Density-matrix bounds for nitric acid (HNO₃) as N–O1–H bends, (8e, 8o)

The model geometry is planar Cs, with these bond lengths in Å: N–O1 1.38; N–O2 1.19; N–O3 1.20; O1–H 0.97. Angles: O2–N–O1 114°, O3–N–O1 116°, H–O1–N 104°. Dihedral: O2–N–O1–H 180°. From there the angle N–O1–H is set to θ = 75°, 90°, 105°, 120°, 135°, 150°, 165° and 180°, the two arms turning rigidly in the molecular plane. At each point H is the Coulomb Hamiltonian of 8 electrons in the 8 natural orbitals of a ¹A′ CASSCF/cc-pVDZ solution, with 12 inner orbitals (10 a′, 2 a″) kept full. This finite model is defined by its integrals in double precision, and its lower bounds say nothing about the continuum.

Orbitals at 105° (Cs labels; main atomic weights):
1 (a′): σ(O1–H); O1 2p 64%, H 1s 26%
2 (a′): σ(N–O2); O2 2p 45%, N 2p 22%, N 2s 20%
3 (a′): σ(N–O1); O1 2p 47%, N 2p 33%
4 (a″): π(N–O2); O2 2p 68%, N 2p 25%
5 (a″): π*(N–O2, N–O3); N 2p 45%, O2 2p 30%
6 (a′): σ*(N–O1); O1 2p 31%, N 2s 27%, N 2p 19%
7 (a′): σ*(N–O2); N 2p 40%, O2 2p 28%
8 (a′): σ*(O1–H); H 1s 59%, O1 2p 21%, non-valence 12%

E(θ) is H's lowest singlet eigenvalue, in millihartree (mEh) from −279.466 hartree. The correlation energy will mean its depth below the restricted Hartree–Fock solution of H that is reached from Φ, the closed-shell determinant of these orbitals with most weight in that state. How do the lower bounds hold up along this path, and do MP2 or coupled cluster fall below them?

Energy bounds are rounded outwards (lower ones down, upper ones up), and MP2, CCSD and CCSD(T) energies towards E. The bounds' gaps, and the percentages that follow, come from the printed numbers.

⟨H⟩ is linear in the one- and two-electron density matrices (the moments), so its minimum under conditions that every state obeys is a lower bound, here certified in interval arithmetic. The minimizing moments are called the optimum. With annihilators a, occupations n = a†a and their total N, ⟨B†B⟩ ≥ 0 for any linear combination B of monomials aa (D), a†a† (Q) or a†a (G). For aaa (T1) or a†aa (T2), the three-electron terms cancel in ⟨B†B + BB†⟩ ≥ 0. The moments are spin-invariant, and obey the sum rules ⟨X(N − 8)⟩ = ⟨XS_z⟩ = 0 for X = 1 or a†a.

Full CI gives the trial state Ψ (¹A′), which is numerically exact, so the gaps below are the lower bounds' own slack.
θ | natural occupations | weight of Φ | correlation energy | E ≤
75° | 1.98 1.98 1.96 1.93 0.07 0.04 0.02 0.02 | 0.93 | 146 | −107.210
90° | 1.98 1.98 1.96 1.94 0.06 0.04 0.02 0.02 | 0.93 | 143 | −136.141
105° | 1.98 1.98 1.96 1.94 0.06 0.04 0.02 0.02 | 0.93 | 140 | −141.844
120° | 1.98 1.98 1.97 1.94 0.06 0.04 0.02 0.02 | 0.93 | 139 | −131.279
135° | 1.98 1.98 1.97 1.94 0.06 0.04 0.02 0.02 | 0.93 | 137 | −109.683
150° | 1.98 1.98 1.97 1.94 0.06 0.04 0.02 0.02 | 0.93 | 135 | −82.592
165° | 1.98 1.98 1.97 1.94 0.06 0.03 0.02 0.01 | 0.94 | 131 | −57.408
180° | 1.99 1.98 1.97 1.94 0.06 0.03 0.02 0.01 | 0.94 | 127 | −44.834

Lower bounds, with each gap as a share of the correlation energy:
θ | DQ | DQG | DQG+T1 | DQG+T1+T2
75° | −645 (368%) | −116.16 (6.1%) | −110.08 (2.0%) | −107.685 (0.33%)
90° | −730 (415%) | −144.76 (6.0%) | −138.82 (1.9%) | −136.584 (0.31%)
105° | −766 (446%) | −150.28 (6.0%) | −144.43 (1.8%) | −142.265 (0.30%)
120° | −769 (459%) | −139.58 (6.0%) | −133.84 (1.8%) | −131.685 (0.29%)
135° | −742 (462%) | −117.82 (5.9%) | −112.27 (1.9%) | −110.080 (0.29%)
150° | −682 (444%) | −90.56 (5.9%) | −85.19 (1.9%) | −82.984 (0.29%)
165° | −563 (386%) | −65.25 (6.0%) | −60.01 (2.0%) | −57.794 (0.29%)
180° | −442 (313%) | −52.22 (5.8%) | −47.53 (2.1%) | −45.213 (0.30%)
mean seconds | 0.1 | 0.2 | 0.5 | 4.3

Next is the DQG optimum, uncertified. An eigenvalue is the least value of a condition's mean square over B with coefficients of norm 1 (– if above −10⁻⁵).
θ | DQG gap | largest difference from Ψ's occupations | T1 eigenvalue | T2 eigenvalue | gap closed by T1
75° | 8.95 | 0.0085 | −0.0074 | −0.0094 | 68%
90° | 8.619 | 0.0080 | −0.0071 | −0.0089 | 69%
105° | 8.436 | 0.0077 | −0.0069 | −0.0088 | 69%
120° | 8.301 | 0.0077 | −0.0067 | −0.0087 | 69%
135° | 8.137 | 0.0078 | −0.0064 | −0.0088 | 68%
150° | 7.968 | 0.0078 | −0.0062 | −0.0093 | 67%
165° | 7.842 | 0.0078 | −0.0060 | −0.0097 | 67%
180° | 7.386 | 0.0077 | −0.0065 | −0.0092 | 63%

At 75°, where the DQG gap is largest in mEh, Ψ has the leading weights |22220000⟩ 0.927, |22202000⟩ 0.024, |22020200⟩ 0.011 (digits are occupations of that point's natural orbitals, in order). The DQG optimum violates T1, for example on orbitals 2 [σ(N–O2)], 4 [π(N–O2)] and 5 [π*(N–O2, N–O3)]. For B = a₅↑a₄↑a₂↑ (braces are anticommutators), {B†, B} = n₂↑n₄↑n₅↑ + (1−n₂↑)(1−n₄↑)(1−n₅↑) = 1 − n₂↑ − n₄↑ − n₅↑ + n₂↑n₄↑ + n₂↑n₅↑ + n₄↑n₅↑ has the mean 0.0002 in Ψ, but −0.0011 in that optimum. Alone, this inequality gives E ≥ −116.07, closing 1.0% of the gap.

That optimum also violates T2, for example on orbitals 1 [σ(O1–H)], 3 [σ(N–O1)], 6 [σ*(N–O1)] and 8 [σ*(O1–H)]. Take B₁ = a†₁↓a₃↑a₁↑ and B₂ = a†₆↓a₈↑a₁↑.
rounded mean of | Ψ | DQG
{B₁†, B₁} = n₁↑(1−n₁↓)n₃↑ + (1−n₁↑)n₁↓(1−n₃↑) = n₁↓ − n₁↑n₁↓ + n₁↑n₃↑ − n₁↓n₃↑ | 0.0017 | 0.0012
{B₂†, B₂} = n₁↑(1−n₆↓)n₈↑ + (1−n₁↑)n₆↓(1−n₈↑) | 0.0007 | 0.0003
{B₁†, B₂} = [n₁↑ + (1−n₁↑)]a†₃↑a†₆↓a₈↑a₁↓ = a†₃↑a†₆↓a₈↑a₁↓ | −0.0006 | −0.0021
In the last column the cross term's size exceeds the Cauchy–Schwarz limit √(0.0012×0.0003) = 0.0006. For B = B₁ + B₂, ⟨B†B + BB†⟩ = 0.0012 + 0.0003 − 2×0.0021 = −0.0027, against 0.0012 in Ψ. Alone, this 2×2 block gives E ≥ −116.09, closing 0.8% of the gap.

At 105°, Ψ has the leading weights |22220000⟩ 0.931, |22202000⟩ 0.023, |22020200⟩ 0.0078. The DQG optimum violates T1, for example on orbitals 3 [σ(N–O1)], 6 [σ*(N–O1)] and 7 [σ*(N–O2)]. For B = a₇↑a₆↑a₃↑, {B†, B} = n₃↑n₆↑n₇↑ + (1−n₃↑)(1−n₆↑)(1−n₇↑) = 1 − n₃↑ − n₆↑ − n₇↑ + n₃↑n₆↑ + n₃↑n₇↑ + n₆↑n₇↑ has the mean 0.0006 in Ψ, but −0.0014 in that optimum. Alone, this inequality gives E ≥ −150.19, closing 1.1% of the gap.

That optimum also violates T2, for example on orbitals 2 [σ(N–O2)], 4 [π(N–O2)], 5 [π*(N–O2, N–O3)] and 6 [σ*(N–O1)]. Take B₁ = a†₂↓a₄↓a₄↑ and B₂ = a†₆↑a₅↑a₄↑.
rounded mean of | Ψ | DQG
{B₁†, B₁} = (1−n₂↓)n₄↑n₄↓ + n₂↓(1−n₄↑)(1−n₄↓) = n₂↓ − n₂↓n₄↑ − n₂↓n₄↓ + n₄↑n₄↓ | 0.0301 | 0.0317
{B₂†, B₂} = n₄↑n₅↑(1−n₆↑) + (1−n₄↑)(1−n₅↑)n₆↑ | 0.0013 | 0.0000
{B₁†, B₂} = [n₄↑ + (1−n₄↑)]a†₄↓a†₆↑a₅↑a₂↓ = a†₄↓a†₆↑a₅↑a₂↓ | 0.0037 | 0.0068
In the last column B₂ has a mean square of about zero, which by Cauchy–Schwarz leaves no room for such a cross term. For B = B₁ − 3B₂, ⟨B†B + BB†⟩ = 0.0317 + 9×0.0000 − 6×0.0068 = −0.0091, against 0.0196 in Ψ. Alone, this 2×2 block gives E ≥ −150.23, closing 0.6% of the gap.

At 180°, Ψ has the leading weights |22220000⟩ 0.939, |22202000⟩ 0.023, |21120110⟩ 0.0055. The DQG optimum violates T1, for example on orbitals 3 [σ(N–O1, N–O2)] and 6, 7 [σ*(N–O1, N–O2)]. For B = a₇↑a₆↑a₃↑, {B†, B} = n₃↑n₆↑n₇↑ + (1−n₃↑)(1−n₆↑)(1−n₇↑) = 1 − n₃↑ − n₆↑ − n₇↑ + n₃↑n₆↑ + n₃↑n₇↑ + n₆↑n₇↑ has the mean 0.0008 in Ψ, but −0.0019 in that optimum. Alone, this inequality, the better of two tried, gives E ≥ −52.11, closing 1.5% of the gap.

MP2, CCSD (iterated from the CISD amplitudes) and CCSD(T) are floating-point values for the same H, on the restricted Hartree–Fock solution that Φ relaxes to.
θ | HOMO–LUMO gap (hartree) | MP2 | CCSD | CCSD(T)
75° | 0.83 | −80.6 | −105.94 | −106.63
90° | 0.83 | −109.1 | −134.92 | −135.59
105° | 0.83 | −114.7 | −140.64 | −141.31
120° | 0.84 | −104.2 | −130.07 | −130.75
135° | 0.84 | −82.9 | −108.46 | −109.16
150° | 0.84 | −56.6 | −81.36 | −82.06
165° | 0.84 | −33.0 | −56.20 | −56.89
180° | 0.83 | −22.4 | −43.70 | −44.34
All the values shown lie above the upper bounds, and so above E.

One point's lower bound and another's upper bound enclose E(180°) − E(105°), which the trial energies put at 97.01.
conditions | at least | at most | width over that
DQG | −52.22 − (−141.844) = 89.624 | −44.834 − (−150.28) = 105.446 | 16%
DQG+T1 | −47.53 − (−141.844) = 94.314 | −44.834 − (−144.43) = 99.596 | 5.4%
DQG+T1+T2 | −45.213 − (−141.844) = 96.631 | −44.834 − (−142.265) = 97.431 | 0.82%
DQG+T1 proves that 105° is the lowest of these points in this orbital space, whereas DQG cannot rule out 90°.